An angle-dependent inverse-square term in two dimensions

(a) In polar coordinates in two dimensions, let K = −∇² − 1/r + V(θ)/r² with V = 2 − (1/4) cos 2θ + cos 4θ (ħ²/2m = 1). Decide whether K is bounded below, and if so enclose its lowest energy E₀.
(b) As in (a), with V = 3 − 4 cos 2θ + cos 4θ.
(c) As in (a), with V = 6 − 9 cos 2θ + cos 4θ.

Bounds are rounded outwards (lower ones down, upper ones up). Gaps and percentages come from the rounded numbers as printed.

(a) Let Λ be the lowest level of the angular operator H = −d²/dθ² + V. The radial problem has Λ/r², so by Hardy's inequality K is bounded below if Λ > 0, and not if Λ < 0. The ground state of H has no node, so work among states even in θ. With c = cos θ ∈ [−1, 1], V = 8c⁴ − 17c²/2 + 13/4.

For real W(θ), integrating ‖ψ′ + Wψ‖² by parts gives H = A†A + U, with A = d/dθ + W and U = V + W′ − W². As A†A ≥ 0, Λ ≥ inf U, and a number lies under U if the difference can be written with no negative term. With W = (bc³ + ac) sin θ, U = b²c⁸ + (2ab − b²)c⁶ + (a² − 2ab + 4b + 8)c⁴ + (−a² + 2a − 3b − 17/2)c² + 13/4 − a, and inf U is largest near a = 1.18 and b = −1.96. For W = (47c/40 − 39c³/20) sin θ,
  W′ = −39c⁴/5 + 41c²/5 − 47/40 and W² = −1521c⁸/400 + 1677c⁶/200 − 9541c⁴/1600 + 2209c²/1600
  U = 1521c⁸/400 − 1677c⁶/200 + 9861c⁴/1600 − 2689c²/1600 + 83/40
  U − 48/25 = (1521/400)(c⁴ − 43c²/39 + 1/5)² + (29/25600)(c² − 8/5)² + 2367c⁴/128000 ≥ 0
so Λ ≥ 48/25 = 1.92.

Take ψ = 1 + 2c²/3 − c⁴/2, so that ψ′ = (2c³ − 4c/3) sin θ. Averaging over the normalized measure, ⟨cⁿ⁺²⟩/⟨cⁿ⟩ = (n + 1)/(n + 2) and odd moments vanish, so ⟨c²⟩ = 1/2, ⟨c⁴⟩ = 3/8, ⟨c⁶⟩ = 5/16, ⟨c⁸⟩ = 35/128, ⟨c¹⁰⟩ = 63/256 and ⟨c¹²⟩ = 231/1024. Then
  norm = ⟨c⁸/4 − 2c⁶/3 − 5c⁴/9 + 4c²/3 + 1⟩ = 35/512 − 5/24 − 5/24 + 2/3 + 1 = 675/512
  kinetic = ⟨−4c⁸ + 28c⁶/3 − 64c⁴/9 + 16c²/9⟩ = −35/32 + 35/12 − 8/3 + 8/9 = 13/288
  potential = ⟨2c¹² − 179c¹⁰/24 + 293c⁸/144 + 119c⁶/9 − 185c⁴/36 − 25c²/6 + 13/4⟩ = 231/512 − 3759/2048 + 10255/18432 + 595/144 − 185/96 − 25/12 + 13/4 = 3907/1536
and Λ ≤ (13/288 + 3907/1536)/(675/512) = 11929/6075 < 1.963622.

So K is bounded below. Its Friedrichs extension has E₀ = −1/(1 + 2√Λ)², which increases with Λ: E₀ ≥ −1/(1 + 2√(48/25))² = −1/(1 + 8√3/5)² > −0.070311 and E₀ ≤ −1/(1 + 2√(11929/6075))² < −0.069157.

So −0.070311 ≤ E₀ ≤ −0.069157, a gap of 1.7% of the binding energy. Numerically (uncertified) E₀ ≈ −0.0691914. On the same scale the lower bound misses it by 1.6%, and the upper by 0.050%.

(b) With c = cos θ ∈ [−1, 1], V = 8c⁴ − 16c² + 8.

With W = (bc³ + ac) sin θ, U = b²c⁸ + (2ab − b²)c⁶ + (a² − 2ab + 4b + 8)c⁴ + (−a² + 2a − 3b − 16)c² + 8 − a, and inf U is largest near a = 3.54 and b = −2.08. For W = (57c/16 − 17c³/8) sin θ,
  W′ = −17c⁴/2 + 27c²/2 − 57/16 and W² = −289c⁸/64 + 629c⁶/32 − 7125c⁴/256 + 3249c²/256
  U = 289c⁸/64 − 629c⁶/32 + 6997c⁴/256 − 3889c²/256 + 71/16
  U − 23/16 = (1 − c²)[(c² − 1/2)²(81/8 − 289c²/64) + (15/32)(c² − 1)² + c⁴/32] ≥ 0
so Λ ≥ 23/16 = 1.4375.

Take ψ = 1 + 4c², so that ψ′ = −8c sin θ. Averaging over the normalized measure, ⟨cⁿ⁺²⟩/⟨cⁿ⟩ = (n + 1)/(n + 2) and odd moments vanish, so ⟨c²⟩ = 1/2, ⟨c⁴⟩ = 3/8, ⟨c⁶⟩ = 5/16 and ⟨c⁸⟩ = 35/128. Then
  norm = ⟨16c⁴ + 8c² + 1⟩ = 6 + 4 + 1 = 11
  kinetic = ⟨−64c⁴ + 64c²⟩ = −24 + 32 = 8
  potential = ⟨128c⁸ − 192c⁶ + 8c⁴ + 48c² + 8⟩ = 35 − 60 + 3 + 24 + 8 = 10
and Λ ≤ (8 + 10)/11 = 18/11 < 1.63637.

So K is bounded below. Its Friedrichs extension has E₀ = −1/(1 + 2√Λ)², which increases with Λ: E₀ ≥ −1/(1 + 2√(23/16))² = −1/(1 + √23/2)² > −0.08662 and E₀ ≤ −1/(1 + 2√(18/11))² < −0.07897.

So −0.08662 ≤ E₀ ≤ −0.07897, a gap of 9.7% of the binding energy. Numerically (uncertified) E₀ ≈ −0.079141. On the same scale the lower bound misses it by 9.5%, and the upper by 0.22%.

(c) With c = cos θ ∈ [−1, 1], V = 8c⁴ − 26c² + 16.

With W = (bc³ + ac) sin θ, U = b²c⁸ + (2ab − b²)c⁶ + (a² − 2ab + 4b + 8)c⁴ + (−a² + 2a − 3b − 26)c² + 16 − a, and inf U is largest near a = 5.66 and b = −2.52. For W = (47c/8 − 11c³/4) sin θ,
  W′ = −11c⁴ + 20c² − 47/8 and W² = −121c⁸/16 + 319c⁶/8 − 4277c⁴/64 + 2209c²/64
  U = 121c⁸/16 − 319c⁶/8 + 4085c⁴/64 − 2593c²/64 + 81/8
  U − 9/8 = (1 − c²)[(c² − 1/2)²(285/32 − 121c²/16) + (507/32)(c² − 17/26)²] ≥ 0
so Λ ≥ 9/8 = 1.125.

Take ψ = 1 + 5c² + 12c⁴, so that ψ′ = (−48c³ − 10c) sin θ. Averaging over the normalized measure, ⟨cⁿ⁺²⟩/⟨cⁿ⟩ = (n + 1)/(n + 2) and odd moments vanish, so ⟨c²⟩ = 1/2, ⟨c⁴⟩ = 3/8, ⟨c⁶⟩ = 5/16, ⟨c⁸⟩ = 35/128, ⟨c¹⁰⟩ = 63/256 and ⟨c¹²⟩ = 231/1024. Then
  norm = ⟨144c⁸ + 120c⁶ + 49c⁴ + 10c² + 1⟩ = 315/8 + 75/2 + 147/8 + 5 + 1 = 405/4
  kinetic = ⟨−2304c⁸ + 1344c⁶ + 860c⁴ + 100c²⟩ = −630 + 420 + 645/2 + 50 = 325/2
  potential = ⟨1152c¹² − 2784c¹⁰ − 424c⁸ + 726c⁶ + 532c⁴ + 134c² + 16⟩ = 2079/8 − 5481/8 − 1855/16 + 1815/8 + 399/2 + 67 + 16 = −509/16
and Λ ≤ (325/2 − 509/16)/(405/4) = 697/540 < 1.29075.

So K is bounded below. Its Friedrichs extension has E₀ = −1/(1 + 2√Λ)², which increases with Λ: E₀ ≥ −1/(1 + 2√(9/8))² = −1/(1 + 3√2/2)² > −0.10265 and E₀ ≤ −1/(1 + 2√(697/540))² < −0.09339.

So −0.10265 ≤ E₀ ≤ −0.09339, a gap of 9.9% of the binding energy. Numerically (uncertified) E₀ ≈ −0.093439. On the same scale the lower bound misses it by 9.9%, and the upper by 0.052%.